Bottom of the lowest band, from local energies, in a rectangular lattice with plane group pm

A particle in the infinite continuum has H = −∇² + V, where

V = −0.1 C₁ + 0.1 C₂ + 0.1 C₃
C₁ = sin y
C₂ = cos x cos y
C₃ = cos x sin y

The coordinates are the phases bᵢ·r of the cell's reciprocal basis, so ∇² = ∂x² + 0.5∂y², with energies in units of ħ²b₁²/2m. Reciprocal vectors G = (h, j) have integer entries, and |G|² = h² + 0.5j². Bound the least energy E₀, which is measured from V's mean.

Bounds are rounded outwards (lower ones down, upper ones up). Percentages come from the printed numbers.

Term by term V ≥ −(0.1×1 + 0.1×1 + 0.1×1) = −0.3, and subdividing the cell proves V ≥ v = −0.224. To improve on E₀ ≥ −0.224, write H = (∇ + ∇S)†·(∇ + ∇S) + ε, with S real and periodic. Here ε = V + ∇²S − |∇S|² is the local energy of exp(−S). The first term is nonnegative and annihilates exp(−S), so min ε ≤ E₀ ≤ max ε (Barta).

Build S from C₁, C₂ and C₃. Each symmetrized wave C below has −∇²C = tC, so its coefficient in ∇Cᵢ·∇Cⱼ is that in CᵢCⱼ times (tᵢ + tⱼ − t)/2.

wave | t | size at most
C₁ | 0.5 | 1
C₂ | 1.5 | 1
C₃ | 1.5 | 1
C₄ = cos x | 1 | 1
C₅ = cos 2y | 2 | 1
C₆ = sin 2y | 2 | 1
C₇ = cos x cos 2y | 3 | 1
C₈ = cos x sin 2y | 3 | 1
C₉ = cos 2x | 4 | 1
C₁₀ = cos 2x cos 2y | 6 | 1
C₁₁ = cos 2x sin 2y | 6 | 1

C₁² = 1/2 − (1/2) C₅, so |∇C₁|² = 1/4 + (1/4) C₅
C₁C₂ = (1/2) C₈, so ∇C₁·∇C₂ = −(1/4) C₈
C₁C₃ = (1/2) C₄ − (1/2) C₇, so ∇C₁·∇C₃ = (1/4) C₄ + (1/4) C₇
C₂² = 1/4 + (1/4) C₅ + (1/4) C₉ + (1/4) C₁₀, so |∇C₂|² = 3/8 + (1/8) C₅ − (1/8) C₉ − (3/8) C₁₀
C₂C₃ = (1/4) C₆ + (1/4) C₁₁, so ∇C₂·∇C₃ = (1/8) C₆ − (3/8) C₁₁
C₃² = 1/4 − (1/4) C₅ + (1/4) C₉ − (1/4) C₁₀, so |∇C₃|² = 3/8 − (1/8) C₅ − (1/8) C₉ + (3/8) C₁₀

For S = s₁C₁ + s₂C₂ + s₃C₃, ε has mean −0.25 s₁² − 0.375 s₂² − 0.375 s₃², and its terms include C₁ times −0.1 − 0.5 s₁, C₂ times 0.1 − 1.5 s₂ and C₃ times 0.1 − 1.5 s₃.

The coefficients −0.2, 1/15 and 1/15 would make ∇²S cancel V. Tuned for a term-by-term estimate, S = −0.2 C₁ + 0.067 C₂ + 0.067 C₃ gives
ε = −0.01336675 − 0.0005 C₂ − 0.0005 C₃ + 0.0067 C₄ − 0.01 C₅ − 0.00112225 C₆ + 0.0067 C₇ − 0.0067 C₈ + 0.00112225 C₉ + 0.00336675 C₁₁.
The waves add up to at most 0.03672 in size, so E₀ ≥ −0.0501.

Tuned for the true minimum, S = −0.16 C₁ + 0.064 C₂ + 0.071 C₃ gives
ε = −0.009826375 − 0.02 C₁ + 0.004 C₂ − 0.0065 C₃ + 0.00568 C₄ − 0.006281875 C₅ − 0.001136 C₆ + 0.00568 C₇ − 0.00512 C₈ + 0.001142125 C₉ − 0.000354375 C₁₀ + 0.003408 C₁₁.
At (π, 0), ε ≈ −0.0307, and subdivision proves −0.0307 ≤ ε ≤ 0.026 everywhere.

Since min ε is concave in S, it can be maximized numerically, and then proved by subdivision. The listed waves join S in order of their terms' sizes in the last ε above. The shortfall is measured from the upper end of −0.0131901 ≤ E₀ ≤ −0.0131900, which Ritz's method and a Schur complement give in 481 fully symmetric functions (the ground state is positive, so it has that symmetry).

waves in S | rounded coefficients of C₁, C₂, C₃ | E₀ ≥ | relative shortfall | time
C₁, C₂ and C₃ | −0.16, 0.064, 0.071 | −0.0305 | 131% | 17 ms
+ C₄, C₅ | −0.19, 0.065, 0.064 | −0.0213 | 61% | 75 ms
+ C₇, C₈, C₁₁ | −0.20, 0.067, 0.066 | −0.0158 | 20% | 0.1 s
+ C₆, C₉, C₁₀ | −0.20, 0.066, 0.066 | −0.0147 | 11% | 85 ms
+ 11 more from the previous row's ε | −0.20, 0.066, 0.066 | −0.01357 | 2.9% | 0.2 s
+ 22 more from the previous row's ε | −0.20, 0.066, 0.066 | −0.01348 | 2.2% | 0.6 s

Second-order perturbation theory gives −0.1²×(1/2)/0.5 − 0.1²×(1/4)/1.5 − 0.1²×(1/4)/1.5 ≈ −0.01333, which is provably too low, by about 1.1% of |E₀|.

Scale V by λ, and compare the first row's bound and relative shortfall with those of the Schur complement on the 6 functions of least t, which lowers λV among the rest to a floor proved afresh for each λ. Barta's bounds use the unrounded coefficients.

λ | E₀ at most | floor of λV | rounded coefficients in S | Barta | Schur
0.25 | −0.0008327556 | −0.056 | −0.048, 0.017, 0.017 | −0.002258 (171%) | −0.0008327613 (0.00068%)
1 | −0.0131900 | −0.224 | −0.16, 0.064, 0.071 | −0.0305 (131%) | −0.0131957 (0.043%)
4 | −0.1877 | −0.895 | −0.42, 0.22, 0.25 | −0.301 (60%) | −0.1925 (2.6%)
16 | −1.79 | −3.58 | −0.89, 0.60, 0.61 | −2.08 (16%) | −2.50 (40%)

Barta's bound is the higher only at λ = 16.